Delsarte–Yudin bounds for 65 particles on the sphere S³ with the Yukawa repulsion exp(−3r)/r

N = 65 classical particles lie on the unit sphere in ℝ⁴, and r is the chord between two. The energy E sums exp(−3r)/r over all 2080 pairs, and E₀ is its minimum.

Bounds are rounded outwards (lower ones down, upper ones up). Gaps come from the printed bounds, and shares of the gap are rounded so that they add up.

Write exp(−3r)/r as f(t), with t = x·y = 1 − r²/2. The zonal polynomials of S³ are P₁ = t, P₂ = (4t² − 1)/3, P₃ = 2t³ − t, P₄ = (16t⁴ − 12t² + 1)/5, P₅ = (16t⁵ − 16t³ + 3t)/3, P₆ = (64t⁶ − 80t⁴ + 24t² − 1)/7, P₇ = 16t⁷ − 24t⁵ + 10t³ − t, … By the addition theorem, each structure factor S_k = 1 + (2/65) Σ_pairs P_k(t) is a sum of squares. For h = Σ c_k P_k,
E = 2112.5 c₀ − 32.5 h(1) + Σ_pairs (f − h) + 32.5 Σ_(k≥1) c_k S_k,
so E₀ ≥ 2112.5 c₀ − 32.5 h(1) if h ≤ f and c₁, c₂, … ≥ 0.

Where should h touch f? The uniform moments are ⟨t^j⟩ = 0, 1/4, 0, 1/8, 0, 5/64, 0, 7/128, 0, … If S₁ to S_m vanished, a particle's 64 partners would have Σ t^j = 65⟨t^j⟩ − 1 = −1, 61/4, −1, 57/8, −1, 261/64, −1, 327/128, −1, … up to j = m. Rule m, the Gauss or Radau quadrature for these sums, puts w partners at each root t of a polynomial. As f's derivatives are nonnegative, its Hermite interpolant there is an h ≤ f. Each has c_k ≥ 0, and proves E₀ ≥ 32.5 Σ w f. The last column is the rule's own 1 + Σ w P_(m+1)(t), which no real configuration can make negative. All entries are calculated from the unrounded t and w.
m | polynomial | t (w) | f(t) | lower bound | S_(m+1)
1 | 64t + 1 | −0.016 (64) | 0.009755 | 20.2 | −20
2 | (t + 1)(84t − 19) | −1 (12.62), 0.226 (51.38) | 0.001239, 0.01925 | 32.6 | −22
3 | 80t² + 4t − 19 | −0.513 (31.39), 0.463 (32.61) | 0.003113, 0.04308 | 48.8 | −11
4 | (t + 1)(114t² − 30t − 19) | −1 (4.42), −0.297 (34.94), 0.561 (24.64) | 0.001239, 0.004946, 0.06405 | 57.0 | −11
5 | 102t³ + 12t² − 47t − 2 | −0.720 (15.26), −0.042 (31.2), 0.645 (17.54) | 0.002067, 0.009108, 0.09451 | 64.13 | −6.4
6 | (t + 1)(144t³ − 30t² − 54t + 5) | −1 (1.98), −0.565 (19.99), 0.090 (27.73), 0.683 (14.31) | 0.001239, 0.002802, 0.01295, 0.1152 | 67.13 | −5.6
7 | 112t⁴ + 32t³ − 72t² − 12t + 5 | −0.827 (7.77), −0.372 (21.06), 0.205 (23.13), 0.709 (12.03) | 0.001690, 0.004194, 0.01803, 0.1329 | 68.813 | −2.1
8 | (t + 1)(400t⁴ + 32t³ − 240t² − 12t + 15) | −1 (0.84), −0.742 (10.11), −0.294 (20.33), 0.241 (21.26), 0.715 (11.46) | 0.001239, 0.001981, 0.004988, 0.02012, 0.1376 | 69.132 | 1.6
At m = 9, 160t⁵ + 240t⁴ − 64t³ − 144t² − 6t + 9 has a root outside (−1, 1). Rule 8 has S₁₀ = 8.0, S₁₁ = −1.5, S₁₂ = −2.0, S₁₃ = 0.72, S₁₄ = 1.6.

For an explicit h of degree 6, round the nodes to −1, −0.6, −0.6, 0.1, 0.1, 0.7, 0.7 (doubled where h is tangent). Calculated unrounded and shown to 5 decimals, f's divided differences are
order 0: 0.00124, 0.00261, 0.00261, 0.01332, 0.01332, 0.12639, 0.12639
order 1: 0.00343, 0.00519, 0.01529, 0.03717, 0.18846, 0.70016
order 2: 0.00441, 0.01443, 0.03126, 0.25214, 0.85284
order 3: 0.0091, 0.02404, 0.16991, 1.00115
order 4: 0.01358, 0.11221, 0.63942
order 5: 0.05802, 0.40554
order 6: 0.20443
h = 0.00124 + 0.00343(t + 1) + 0.00441(t + 1)(t + 0.6) + 0.0091(t + 1)(t + 0.6)² + 0.01358(t + 1)(t + 0.6)²(t − 0.1) + 0.05802(t + 1)(t + 0.6)²(t − 0.1)² + 0.20443(t + 1)(t + 0.6)²(t − 0.1)²(t − 0.7)
= 0.0098 + 0.033t + 0.02515t² − 0.04421t³ + 0.07442t⁴ + 0.32377t⁵ + 0.20443t⁶
= 0.04136 + 0.11207 P₁ + 0.14697 P₂ + 0.13978 P₃ + 0.10311 P₄ + 0.06071 P₅ + 0.02236 P₆.
Here f − h = (t + 1)(t + 0.6)²(t − 0.1)²(t − 0.7)² f⁽⁷⁾(ξ)/5040 ≥ 0, h(1) = 0.62636 and E₀ ≥ 67.0.

Rule 8 violates S₁₁ ≥ 0. Linear programs go further, with h ≤ f proved in interval arithmetic.
degree | k > 8 held at S_k ≈ 0 | nearest shells t (w) with w ≥ 0.01, uncertified | lower bound | next S_k ≤ −0.002 (k ≤ 26) | seconds
11 | 11 | −0.285 (20.04), 0.243 (21.09), 0.715 (11.43) | 69.145 | S₁₂ = −3.4 | 0.04
12 | 11, 12 | −0.195 (14.32), 0.257 (19.91), 0.717 (11.29) | 69.195 | S₁₃ = −2.4 | 0.05
13 | 11, 12, 13 | −0.063 (9.75), 0.275 (17.99), 0.718 (11.16) | 69.236 | S₁₄ = −1.7 | 0.06
14 | 11, 12, 13, 14 | 0.029 (9.56), 0.293 (15.75), 0.719 (11.06) | 69.259 | S₁₅ = −0.24 | 0.06
26 | 11, 12, 13, 14, 15, 18, 21, 22, 23 | 0.044 (9.51), 0.296 (15.36), 0.719 (11.05) | 69.262 | – | 0.09

The best of 1000 numerical descents has, numerically, 42 kinds of site, with t from −0.933 to 0.784. Its verified energy gives 69.262 ≤ E₀ ≤ 69.681. Random positions average 132.69, so the correlation energy (the amount that the upper bound saves) is 63.01. Relative to the correlation energy, the gap is 79% at degree 1, 59% at 2, 33% at 3, 20% at 4, 8.8% at 5, 4.0% at 6, 1.4% at 7, 0.87% at 8, 0.85% at 11, 0.77% at 12, 0.71% at 13, 0.67% at 14 and 0.66% at 26.

Of the remaining gap of 0.419, Σ (f − h) supplies 47.6% (all shares are uncertified, and from unrounded values). Here the trial's pairs are assigned to the relaxed optimum's nearest shell in t, for the first 7 of 9:
r | partners, relaxed | partners, trial | share of gap
0.750 | 11.1 | 11.51 | 42.1%
1.187 | 15.4 | 14.46 | 5.3%
1.383 | 9.51 | 9.97 | 0.2%
1.608 | 6.84 | 6.92 | under 0.1%
1.648 | 10.2 | 9.42 | under 0.1%
1.814 | 4.90 | 5.69 | under 0.1%
1.887 | 3.56 | 2.34 | under 0.1%
The S_k supply 52.4%, with 14.0% from those that the next table leaves out. Forbidding P_k at degree 26 adds the last column to the relative gap. A 0 means zero within the solvers' tolerance.
k | c_k | relaxed S_k | trial S_k | share of gap | loss
1 | 0.122 | 0 | 1.3×10⁻⁶ | under 0.1% | 100%
2 | 0.165 | 0 | 3.5×10⁻⁵ | under 0.1% | 71%
6 | 0.0506 | 0 | 0.019 | 7.5% | 7.7%
7 | 0.0219 | 0 | 0.031 | 5.2% | 2.8%
8 | 0.00584 | 0 | 0.16 | 7.2% | 0.24%
9 | 0 | 2.9 | 3.8 | 0% | 0
10 | 0 | 4.7 | 2.3 | 0% | 0
11 | 0.00161 | 0 | 0.76 | 9.5% | 0.090%
12 | 0.00240 | 0 | 0.48 | 9.0% | 0.14%

No slack term can exceed the gap, so a ground state has every r ≥ 0.35 (by interval bounds on the last f − h; the trial's least is 0.657) and S₁ ≤ 0.419/(32.5c₁) ≤ 0.11, or |Σx| ≤ 2.7.